Bounds on BeHe₂⁶⁺ (line with spacings R and 3R/2, R = 1 bohr) carried over from other molecules

Two electrons move in the continuum around fixed nuclei: He(1), He(2) and Be lie on a line in that order, with spacings R and 3R/2, where R = 1. In atomic units Ĥ = h₁ + h₂ + 1/r₁₂, with h = −∇²/2 − 2/r_He(1) − 2/r_He(2) − 4/r_Be. Energies omit the nuclear repulsion, 4/1 + 8/1.5 + 8/2.5 ≈ 12.533. The point group is C∞v, of whose rotations about the z axis only multiples of 45° are used to sort the states. How well do certified results for other charges and sizes bound the energy E of its lowest singlet and triplet, with no new integral?

Bounds are rounded outwards (lower ones down, upper ones up), with L/κ and its weighted sum rounded down. Percentages come from the printed numbers.

Let another molecule have the certified lower bound L, and fit on some of these centres when enlarged κ times. Scaling gives κT − ΣZ/r + 1/r₁₂ ≥ L/κ with its charges Z, where T is the kinetic energy. From a library of solved molecules of comparable charge and size, a linear program picks some, with weights w that use no more repulsion than Ĥ has (Σw ≤ 1), and leave a share t = 1 − Σwκ ≥ 0 of T. If charges totalling z are still missing, they and tT are bounded like a hydrogenic atom, which costs z²/t for singlets and 5z²/(8t) for triplets. Then E is at least Σ wL/κ less that cost. Each row names a molecule, its charges and the centres that it is put on, and κ is the first two centres' distance here over that in the molecule (rounded up if irrational).

singlets of diatomics | L | κ | Z at He(1) | Z at He(2) | Z at Be | L/κ | w
Li₂⁴⁺ (3, 3) on He(2), Be | −11.539 | 1.5/2 = 0.75 | 0 | 3 | 3 | −15.386 | 0.4
Be₂⁶⁺ (4, 4) on He(2), Be | −20.757 | 1.5/1.5 = 1 | 0 | 4 | 4 | −20.757 | 0.2
B₂⁸⁺ (5, 5) on He(1), Be | −29.508 | 2.5/2 = 1.25 | 5 | 0 | 5 | −23.607 | 0.4
weighted sum |  | 1 | 2 | 2 | 4 | −19.7486 | 1

No charge is missing, so E ≥ −19.7486.

singlets of up to three centres | L | κ | Z at He(1) | Z at He(2) | Z at Be | L/κ | w
BeLiH⁶⁺ (1, 3, 4) on He(1), He(2), Be | −18.622 | 1/1 = 1 | 1 | 3 | 4 | −18.622 | 0.5
BeLiH⁶⁺ (3, 1, 4) on He(1), He(2), Be | −17.419 | 1/1 = 1 | 3 | 1 | 4 | −17.419 | 0.5
weighted sum |  | 1 | 2 | 2 | 4 | −18.0205 | 1

No charge is missing, so E ≥ −18.0205. From above, the library's best singlet trial function for this shape, that of BeHeH⁵⁺ (1, 2, 4) on He(1), He(2), Be, with κ = 1, has T ≤ 13.500, 1/r₁₂ ≤ 2.164 and Σ1/r ≥ 0.814 at He(1), 1.380 at He(2) and 7.312 at Be, so E ≤ 13.500 + (2.164 − 2·0.814 − 2·1.380 − 4·7.312) ≤ −17.972.

triplets of diatomics | L | κ | Z at He(1) | Z at He(2) | Z at Be | L/κ | w
Li₂⁴⁺ (3, 3) on He(2), Be | −11.508 | 1.5/2 = 0.75 | 0 | 3 | 3 | −15.344 | 0.4
Be₂⁶⁺ (4, 4) on He(2), Be | −20.686 | 1.5/1.5 = 1 | 0 | 4 | 4 | −20.686 | 0.2
B₂⁸⁺ (5, 5) on He(1), Be | −29.508 | 2.5/2 = 1.25 | 5 | 0 | 5 | −23.607 | 0.4
weighted sum |  | 1 | 2 | 2 | 4 | −19.7176 | 1

No charge is missing, so E ≥ −19.7176.

triplets of up to three centres | L | κ | Z at He(1) | Z at He(2) | Z at Be | L/κ | w
BHeH⁶⁺ (2, 1, 5) on He(1), He(2), Be | −18.923 | 1/1 = 1 | 2 | 1 | 5 | −18.923 | 0.5
Li₂He⁶⁺ (2, 3, 3) on He(1), He(2), Be | −15.203 | 1/1 = 1 | 2 | 3 | 3 | −15.203 | 0.5
weighted sum |  | 1 | 2 | 2 | 4 | −17.0630 | 1

No charge is missing, so E ≥ −17.0630. From above, the library's best triplet trial function for this shape, that of BHe₂⁷⁺ (2, 2, 5) on He(1), He(2), Be, with κ = 1.25, has T ≤ 15.709, 1/r₁₂ ≤ 0.774 and Σ1/r ≥ 2.010 at He(1), 3.110 at He(2) and 5.807 at Be, so E ≤ 15.709/1.25² + (0.774 − 2·2.010 − 2·3.110 − 4·5.807)/1.25 ≤ −16.101.

Solving this system directly shows the losses. In brackets is each bound's distance from the direct upper bound, relative to the ionization energy (the ion's ground energy, from a separate trial function, less this level's upper bound: −10.149 + 17.981 = 7.832 for ¹Σ⁺, −10.149 + 16.184 = 6.035 for ³Σ⁺):

spin | direct enclosure | direct, without electron repulsion | carried lower bounds | carried upper bound
singlet | [−17.9811839, −17.9811606] | −20.310 (30%) | −19.7486 (23%), −18.0205 (0.50%) | −17.972 (0.12%)
triplet | [−16.185116, −16.184992] | −16.804 (10%) | −19.7176 (59%), −17.0630 (15%) | −16.101 (1.4%)

The carried bounds alone put the triplet at least 0.9090 above the singlet.